Contact forces on a line: energy bounds for AAABC with masses 1 : 2 : 1

Particles on a continuous line, at zero total momentum, have H = Σpᵢ²/2mᵢ − Σgᵢⱼ δ(xᵢ − xⱼ), with ħ = 1, masses m_A = 1, m_B = 2 and m_C = 1, and couplings g_AA = 1, g_AB = 3, g_AC = 4 and g_BC = −1. Like particles are bosons. Bound the bottom E of the spectrum of AAABC, and test its stability.

Bounds given as decimals are rounded outwards (lower ones down, upper ones up), and decimal values of ε down. Percentages come from the printed numbers.

Pairs. If the kinetic energy is shared out as Σaᵢⱼpᵢⱼ², with pᵢⱼ conjugate to xᵢ − xⱼ, each attractive pair contributes at least −g²/4a. With μ the reduced mass, the naive a = 1/(8μ) drops the pairs' overall motion, and Hall and Post's a = (mᵢ + mⱼ)/(2μΣm) does not. Their optimized version also mixes spectators' momenta into each pᵢⱼ (particles are numbered alphabetically). Percentages are gaps to the best upper bound, relative to its size.
The attractive pairs AA, AB and AC get a = (1/4, 3/16, 1/4) and E ≥ 3 × (−1) + 3 × (−12) + 3 × (−16) = −87 (172%), or a = (1/3, 3/8, 1/3) and E ≥ 3 × (−3/4) + 3 × (−6) + 3 × (−12) = −225/4 (76%). With p₁₂ = (p₁ − p₂)/2, p₁₄ = (p₁ − p₄)/2 − (7/47)(p₂ + p₃) − (3/94)p₅ and p₁₅ = (p₁ − p₅)/2 − (9/104)(p₂ + p₃) + (1/52)p₄, the shares can be a = (0.1630, 0.4166, 0.5879), rounded down, and E ≥ −41.22 (29%).

Orderings. Cut space into the orderings of the particles, and split each contact's g into shares y and y′ for the two orderings that meet there. In one ordering, give the particles numbers u that step up by y from left to right. Completing the squares |∂ᵢΨ + 2mᵢuᵢΨ|², with Σmu shifted to 0, absorbs those shares and leaves the energy ε = −2[Σmu² − (Σmu)²/Σm], so E ≥ min ε. One choice is y = g/2. Another is Barta's, 2mᵢuᵢ = −∂ᵢ ln ψ for ψ = exp(−Σκᵢⱼ|xᵢ − xⱼ|) with κ = μg, and then ε is ψ's local energy. Mirror images are counted together.
Here κ = 1/2 (AA), 2 (AB), 2 (AC) and −2/3 (BC).
ordering | ε for y = g/2 | 2mu from ψ | its ε
AAABC | −137/12 | −5, −4, −3, 20/3, 16/3 | −151/3
AAACB | −185/12 | −5, −4, −3, 20/3, 16/3 | −163/3
AABAC | −163/4 | −5, −4, 8/3, 1, 16/3 | −37
AABCA | −185/12 | −5, −4, 8/3, 4/3, 5 | −107/3
AACAB | −283/4 | −5, −4, 8/3, 1, 16/3 | −95/3
AACBA | −67/4 | −5, −4, 8/3, 4/3, 5 | −37
ABAAC | −37 | −5, −4/3, 0, 1, 16/3 | −83/3
ABACA | −67 | −5, −4/3, 0, 4/3, 5 | −79/3
ACAAB | −223/4 | −5, −4/3, 0, 1, 16/3 | −21
BAAAC | −115/4 | −16/3, −1, 0, 1, 16/3 | −67/3
Halving is limited by AACAB, where u = (0, 1/2, 5/2, 9/2, 6) and E ≥ −2[395/4 − (39/2)²/6] = −283/4 (121%). Barta's choice is limited by AAACB, and gives E ≥ −163/3 (70%).

Best shares. Maximizing min ε, with y + y′ ≥ g at each contact, is a convex problem, whose solution is rounded here. The last column compares its multipliers with the orderings' probabilities in the best one-term trial state, each rounded so that they add up to 1.
ordering | y | ε | probability
AAABC | 0.5, 0.5, 2.52, 0.57 | −32.35 | 0.079 / 0.063
AAACB | 0.5, 0.5, 3.61, −1.57 | −32.44 | 0.078 / 0.058
AABAC | 0.5, 2.09, 0.48, 1.86 | −32.42 | 0.110 / 0.100
AABCA | 0.5, 2.39, −0.12, 2.14 | −32.51 | 0.113 / 0.110
AACAB | 0.5, 2.43, 0.39, 0.78 | −32.46 | 0.088 / 0.089
AACBA | 0.5, 2.95, −0.88, 2.22 | −32.40 | 0.114 / 0.107
ABAAC | 1.73, 0.91, 0.5, 2.26 | −32.51 | 0.116 / 0.123
ABACA | 1.96, 0.61, 1.05, 1.74 | −32.48 | 0.124 / 0.135
ACAAB | 1.42, 1.57, 0.5, 1.04 | −32.48 | 0.094 / 0.113
BAAAC | 1.27, 0.5, 0.5, 2.58 | −32.44 | 0.084 / 0.102
So E ≥ −32.51, and with six decimals in y, E ≥ −32.45 (1.5%, 0.08 s).

Upper bounds. The state exp(−Σ c × gap between neighbours) is continuous if each rate c depends only on the two groups that the gap separates, and an ordering then has weight Π1/c, as does its mirror image.
Barta's ψ has c = 5 (A|AABC), 16/3 (B|AAAC), 16/3 (C|AAAB), 9 (AA|ABC), 19/3 (AB|AAC), 19/3 (AC|AAB) and 12 (BC|AAA), and the weighted mean of its ε gives E ≤ −31.27. Rates (5, 6, 5.5, 8.7, 7.1, 6.9, 11) give −31.82, and a sum of six such terms gives −31.97 (4.7 s).

Result. The same method bounds the fragments, whose energies are the break-up thresholds. For the whole cluster, −32.45 ≤ E ≤ −31.97. The thresholds obey E(AABC) ≥ −17.78, E(AAAC) ≥ −17.67, E(AAAB) ≥ −13.43 and E(AAC) + E(AB) ≥ −12.84, and the rest are no lower than the last, so AAABC is stable by at least 14.